A Delsarte–Yudin test of a regular simplex with 14 vertices with all antipodes as a ground state of 1/r⁶ on S¹²

N = 28 classical particles lie on the unit sphere in ℝ¹³, and r is the chord between two. The energy E sums 1/r⁶ over all 378 pairs, and E₀ is its minimum. The candidate is the vectors in ℝ¹⁴ with 1 entry 13 and 13 entries −1, normalized, in the hyperplane of zero sum, together with their negatives.

Bounds are rounded outwards (lower ones down, upper ones up). Unlike other decimals, differences from a bound (also as percentages) use its printed value.

Each has squared length 182. Moving j of the positive entries, in C(1, j) C(13, j) ways, lowers the dot product by 196j, so the inner product of the unit vectors is 1 − (14/13)j. The negatives repeat each count with the opposite sign.

With t = x·y = 1 − r²/2, a pair has f(t) = 1/(2 − 2t)³. The zonal polynomials of S¹² are P₁ = t, P₂ = (13t² − 1)/12, P₃ = (5t³ − t)/4, P₄ = (85t⁴ − 30t² + 1)/56, … Decimals are calculated from unrounded values, and then rounded.
t | partners n | f | P₂ | P₃ | P₄
−1 | 1 | 1/64 | 1 | −1 | 1
−1/13 | 13 | 2197/21952 | −1/13 | 41/2197 | 421/28561
1/13 | 13 | 2197/13824 | −1/13 | −41/2197 | 421/28561
So E/N = ½ Σ n f = 1.69137. The candidate's structure factors S_k = 1 + Σ n P_k are S₁ = 0, S₂ = 0, S₃ = 0, S₄ = 5236/2197, so it's a 3-design. Any configuration's S_k are sums of squares, and for h = Σ c_k P_k,
2E/N = 28c₀ − h(1) + Σ n (f − h) + Σ_(k≥1) c_k S_k.
A bound needs h ≤ f and c₁, c₂, … ≥ 0.

Interpolating f at its own −1, −1/13, −1/13, 1/13, 1/13 gives Newton coefficients 1/64, 4017/43904, 62361/307328, 0.43742, 0.783829, and h = 0.195734 + 0.631215 P₁ + 0.959936 P₂ + 1.02523 P₃ + 0.516405 P₄. It proves E₀/N ≥ 1.0760, and misses the candidate by (c₄S₄)/2 ≈ 0.615.

In an ideal 3-design, the 27 partners would have Σt = −1, Σt² = 15/13, Σt³ = −1. Gauss quadrature puts them at the roots of 91t² + 78t − 1, that is at −0.8698, 0.0126, with weights 1.52, 25.48. Let h touch f nearby. The divided differences of f at −4/5, −4/5, 0, 0 are
order 0: 125/5832, 125/5832, 1/8, 1/8
order 1: 625/17496, 755/5832, 3/8
order 2: 1025/8748, 895/2916
order 3: 2075/8748
Newton's products expand as
t + 4/5 = 4/5 + P₁
(t + 4/5)² = 233/325 + (8/5) P₁ + (12/13) P₂
(t + 4/5)²t = 8/65 + (21/25) P₁ + (96/65) P₂ + (4/5) P₃
So h = 37121/227448 + (7391/17496) P₁ + (4345/9477) P₂ + (415/2187) P₃. The slack f − h = (25/17496)(t + 4/5)²t²(277 − 416t + 166t²)/(1 − t)³ is nonnegative on [−1, 1). Hence E₀/N ≥ (28c₀ − h(1))/2 = (28 × 37121/227448 − 1799/1458)/2, and
1.6679 ≤ E₀/N ≤ 1.6914.

These bounds differ by 0.0235, which is 1.4% of the upper bound. Of the slack, 13.1% comes from t = −1, 30.5% from t = −1/13 and 56.4% from t = 1/13. The best of 100 numerical descents has the candidate's energy, to 0.01% of the gap, so its optimality is left open here.

Lower degrees give 1.51 (degree 1, contacts at −0.037) and 1.653 (degree 2, contacts at −1, 0.006).